An exciton in one subband of a thick well

The attraction v is the mean of 1/√(r² + z²) over a Gaussian separation z with standard deviation w = 0.25. In excitonic units the relative motion in the continuum plane has H = −½∇² + V, with V = −v. Enclose E, the lowest level with angular momentum m = 1.

Bounds are rounded outwards (lower ones down, upper ones up), and coefficients so as to lower each tangent and raise the parabola. Gaps and percentages come from the printed numbers.

On radial functions, with measure r dr, H = −½(d²/dr² + (1/r)d/dr) + 0.5/r² + V. Near 0, v ≈ 3.192 ln(0.5298/r), and far out v ≈ 1/r − 0.03125/r³. Since V ≥ −1/r, the Coulomb level with no nodes, n = 3/2, gives E ≥ −1²/(2·1.5²) = −2/9. V is convex in 1/r, so it lies above its tangent at r = 2.3, −0.0049 − 0.9831/r. Hence E ≥ −0.0049 − 0.9831²/(2·1.5²) ≥ −0.2197. V is concave in r², so it lies below the parabola −0.3647 + 0.007215r² that touches at r = 4.1. Its frequency is ω = √0.01443, so E ≤ −0.3647 + 2ω ≤ −0.1244.

The positive function ψ = r (r + 0.67)^(0.0335) exp(−0.66r) has
  Hψ/ψ = V − 0.2178 + 0.915/r + 0.09711/(r + 0.67) + 0.016188875/(r + 0.67)².
Interval arithmetic shows that this exceeds −0.219 everywhere, so by Barta's theorem E does too.
Some values, each from the unrounded v:
r | r·v | V | tangent | parabola | Hψ/ψ
0.09 | 0.526 | −5.85 | −10.9 | −0.365 | 4.26
0.3 | 0.829 | −2.76 | −3.28 | −0.364 | 0.188
0.8 | 0.959 | −1.20 | −1.23 | −0.360 | −0.199
2 | 0.992 | −0.496 | −0.496 | −0.336 | −0.218
3 | 0.997 | −0.332 | −0.333 | −0.300 | −0.217
5 | 0.999 | −0.200 | −0.202 | −0.184 | −0.217
8 | 1.00 | −0.125 | −0.128 | 0.0971 | −0.217
20 | 1.00 | −0.0500 | −0.0541 | 2.52 | −0.217

Temple's E ≥ ⟨H⟩ − variance/(ρ − ⟨H⟩) needs a floor ρ under all but one level of m = 1. The tangent at r = 6.4, with n = 5/2, gives −0.0003 − 0.9978²/(2·2.5²) ≥ −0.08. That is used as ρ. The trial φ = r (1 + 0.96r)exp(−0.96r) has Hφ = r (1.8432 − 0.442368r)exp(−0.96r) + Vφ, so ⟨H⟩ ≈ 0.2304 − 0.4415 = −0.2111, the first term being kinetic, with variance 0.00543. Subtracting 0.00543/0.131 gives E ≥ −0.253.

Lehmann's and Ritz's bounds from r (1 + αr)exp(−αr), with a geometric sequence of α chosen afresh in each row. The moments (uncertified) are Ritz's, and the variance is that of the mixture with the highest Temple bound. Gaps are relative to the binding at the best upper bound.
functions | first α | ratio | ⟨r⟩ | ⟨v⟩ | variance | lower | upper | gap/binding | seconds, given the α
1 | 0.96 | – | 2.81 | 0.442 | 0.0054 | −0.253 | −0.211 | 0.20 | 0.01
2 | 0.88 | 3 | 2.98 | 0.429 | 3.9e-4 | −0.2175 | −0.2145 | 0.014 | 0.02
3 | 0.75 | 2 | 3.16 | 0.416 | 2.3e-4 | −0.2164 | −0.2150 | 0.0065 | 0.02
5 | 0.4 | 2 | 3.11 | 0.419 | 4.2e-5 | −0.215218 | −0.215148 | 3.3e-4 | 0.03
8 | 0.7 | 1.5 | 3.11 | 0.419 | 1.7e-6 | −0.2151600 | −0.2151553 | 2.2e-5 | 0.04
12 | 0.5 | 1.5 | 3.10 | 0.420 | 8.1e-9 | −0.215157165 | −0.215157122 | 2.0e-7 | 0.05

So −0.215157165 ≤ E ≤ −0.215157122. Half of the variance comes from r < 0.45 with one function, and from r < 8.6 with 12. Relative to the binding energy, the earlier lower bounds fall short of the best upper one by 3.3% (Coulomb), 2.1% (tangent) and 1.8% (Barta).

Varying w:
w | tangent | parabola | lower | upper
0.0875 | −0.2221 | −0.1248 | −0.22101 | −0.22100
0.175 | −0.221 | −0.1247 | −0.21822 | −0.21820
0.25 | −0.2197 | −0.1244 | −0.21516 | −0.21515
0.35 | −0.2175 | −0.1239 | −0.21065 | −0.21063
0.7 | −0.2066 | −0.1214 | −0.19436 | −0.19435